An angle-dependent inverse-square term in two dimensions

(a) In polar coordinates in two dimensions, let K = −∇² + r² + V(θ)/r² with V = 3 − 2 cos 2θ + (1/2) cos 4θ (ħ²/2m = 1). Decide whether K is bounded below, and if so enclose its lowest energy E₀.
(b) As in (a), with V = 3 − 2 cos 2θ + 2 cos 4θ.
(c) As in (a), with V = 5 − 2 cos 2θ + 9 cos 4θ.

Bounds are rounded outwards (lower ones down, upper ones up). Gaps and percentages come from the rounded numbers as printed.

(a) Let Λ be the lowest level of the angular operator H = −d²/dθ² + V. The radial problem has Λ/r², so by Hardy's inequality K is bounded below if Λ > 0, and not if Λ < 0. The ground state of H has no node, so work among states even in θ. With c = cos θ ∈ [−1, 1], V = 4c⁴ − 8c² + 11/2.

For real W(θ), integrating ‖ψ′ + Wψ‖² by parts gives H = A†A + U, with A = d/dθ + W and U = V + W′ − W². As A†A ≥ 0, Λ ≥ inf U, and a number lies under U if the difference can be written with no negative term. With W = (bc³ + ac) sin θ, U = b²c⁸ + (2ab − b²)c⁶ + (a² − 2ab + 4b + 4)c⁴ + (−a² + 2a − 3b − 8)c² + 11/2 − a, and inf U is largest near a = 2.20 and b = −1.22. For W = (11c/5 − 31c³/25) sin θ,
  W′ = −124c⁴/25 + 203c²/25 − 11/5 and W² = −961c⁸/625 + 4371c⁶/625 − 1287c⁴/125 + 121c²/25
  U = 961c⁸/625 − 4371c⁶/625 + 1167c⁴/125 − 118c²/25 + 33/10
  U − 123/50 = (1 − c²)[(c² − 1/2)²(1824/625 − 961c²/625) + (c² − 3/10)² + 57c²/2500 + 51/2500] ≥ 0
so Λ ≥ 123/50 = 2.46.

Take ψ = 1 + 3c²/2, so that ψ′ = −3c sin θ. Averaging over the normalized measure, ⟨cⁿ⁺²⟩/⟨cⁿ⟩ = (n + 1)/(n + 2) and odd moments vanish, so ⟨c²⟩ = 1/2, ⟨c⁴⟩ = 3/8, ⟨c⁶⟩ = 5/16 and ⟨c⁸⟩ = 35/128. Then
  norm = ⟨9c⁴/4 + 3c² + 1⟩ = 27/32 + 3/2 + 1 = 107/32
  kinetic = ⟨−9c⁴ + 9c²⟩ = −27/8 + 9/2 = 9/8
  potential = ⟨9c⁸ − 6c⁶ − 61c⁴/8 + 17c²/2 + 11/2⟩ = 315/128 − 15/8 − 183/64 + 17/4 + 11/2 = 957/128
and Λ ≤ (9/8 + 957/128)/(107/32) = 1101/428 < 2.57243.

So K is bounded below. Its Friedrichs extension has E₀ = 2(1 + √Λ), which increases with Λ: E₀ ≥ 2(1 + √(123/50)) = 2 + √246/5 > 5.13687 and E₀ ≤ 2(1 + √(1101/428)) = 2 + √117807/107 < 5.20776.

So 5.13687 ≤ E₀ ≤ 5.20776, a gap of 1.4% of E₀ itself. Numerically (uncertified) E₀ ≈ 5.207568. On the same scale the lower bound misses it by 1.4%, and the upper by 0.0037%.

(b) With c = cos θ ∈ [−1, 1], V = 16c⁴ − 20c² + 7.

With W = (bc³ + ac) sin θ, U = b²c⁸ + (2ab − b²)c⁶ + (a² − 2ab + 4b + 16)c⁴ + (−a² + 2a − 3b − 20)c² + 7 − a, and inf U is largest near a = 2.96 and b = −3.55. For W = (3c − 18c³/5) sin θ,
  W′ = −72c⁴/5 + 84c²/5 − 3 and W² = −324c⁸/25 + 864c⁶/25 − 153c⁴/5 + 9c²
  U = 324c⁸/25 − 864c⁶/25 + 161c⁴/5 − 61c²/5 + 4
  U − 19/8 = (324/25)(c⁴ − 4c²/3 + 7/20)² + (11/125)(c² − 13/22)² + 367/55000 ≥ 0
so Λ ≥ 19/8 = 2.375.

Take ψ = 1 + 8c²/3 − 4c⁴/3, so that ψ′ = (16c³/3 − 16c/3) sin θ. Averaging over the normalized measure, ⟨cⁿ⁺²⟩/⟨cⁿ⟩ = (n + 1)/(n + 2) and odd moments vanish, so ⟨c²⟩ = 1/2, ⟨c⁴⟩ = 3/8, ⟨c⁶⟩ = 5/16, ⟨c⁸⟩ = 35/128, ⟨c¹⁰⟩ = 63/256 and ⟨c¹²⟩ = 231/1024. Then
  norm = ⟨16c⁸/9 − 64c⁶/9 + 40c⁴/9 + 16c²/3 + 1⟩ = 35/72 − 20/9 + 5/3 + 8/3 + 1 = 259/72
  kinetic = ⟨−256c⁸/9 + 256c⁶/3 − 256c⁴/3 + 256c²/9⟩ = −70/9 + 80/3 − 32 + 128/9 = 10/9
  potential = ⟨256c¹²/9 − 448c¹⁰/3 + 2032c⁸/9 − 160c⁶/3 − 536c⁴/9 + 52c²/3 + 7⟩ = 77/12 − 147/4 + 4445/72 − 50/3 − 67/3 + 26/3 + 7 = 581/72
and Λ ≤ (10/9 + 581/72)/(259/72) = 661/259 < 2.5522.

So K is bounded below. Its Friedrichs extension has E₀ = 2(1 + √Λ), which increases with Λ: E₀ ≥ 2(1 + √(19/8)) = 2 + √38/2 > 5.0822 and E₀ ≤ 2(1 + √(661/259)) = 2 + 2√171199/259 < 5.1951.

So 5.0822 ≤ E₀ ≤ 5.1951, a gap of 2.2% of E₀ itself. Numerically (uncertified) E₀ ≈ 5.19269. On the same scale the lower bound misses it by 2.1%, and the upper by 0.046%.

(c) With c = cos θ ∈ [−1, 1], V = 72c⁴ − 76c² + 16.

With W = (bc³ + ac) sin θ, U = b²c⁸ + (2ab − b²)c⁶ + (a² − 2ab + 4b + 72)c⁴ + (−a² + 2a − 3b − 76)c² + 16 − a, and inf U is largest near a = 6.86 and b = −12.5. For W = (7c − 13c³) sin θ,
  W′ = −52c⁴ + 53c² − 7 and W² = −169c⁸ + 351c⁶ − 231c⁴ + 49c²
  U = 169c⁸ − 351c⁶ + 251c⁴ − 72c² + 9
  U − 38/25 = 169c⁸ − 351c⁶ + 251c⁴ − 72c² + 187/25 = 169(c⁴ − 27c²/26 + 1/5)² + (9/8)(c² − 4/5)² + c⁴/40 ≥ 0
so Λ ≥ 38/25 = 1.52.

Take ψ = 1 + 11c² − 10c⁴, so that ψ′ = (40c³ − 22c) sin θ. Averaging over the normalized measure, ⟨cⁿ⁺²⟩/⟨cⁿ⟩ = (n + 1)/(n + 2) and odd moments vanish, so ⟨c²⟩ = 1/2, ⟨c⁴⟩ = 3/8, ⟨c⁶⟩ = 5/16, ⟨c⁸⟩ = 35/128, ⟨c¹⁰⟩ = 63/256 and ⟨c¹²⟩ = 231/1024. Then
  norm = ⟨100c⁸ − 220c⁶ + 101c⁴ + 22c² + 1⟩ = 875/32 − 275/4 + 303/8 + 11 + 1 = 271/32
  kinetic = ⟨−1600c⁸ + 3360c⁶ − 2244c⁴ + 484c²⟩ = −875/2 + 1050 − 1683/2 + 242 = 13
  potential = ⟨7200c¹² − 23440c¹⁰ + 25592c⁸ − 9612c⁶ + 16c⁴ + 276c² + 16⟩ = 51975/32 − 92295/16 + 111965/16 − 12015/4 + 6 + 138 + 16 = 315/32
and Λ ≤ (13 + 315/32)/(271/32) = 731/271 < 2.698.

So K is bounded below. Its Friedrichs extension has E₀ = 2(1 + √Λ), which increases with Λ: E₀ ≥ 2(1 + √(38/25)) = 2 + 2√38/5 > 4.465 and E₀ ≤ 2(1 + √(731/271)) = 2 + 2√198101/271 < 5.285.

So 4.465 ≤ E₀ ≤ 5.285, a gap of 16% of E₀ itself. Numerically (uncertified) E₀ ≈ 5.2476. On the same scale the lower bound misses it by 15%, and the upper by 0.71%.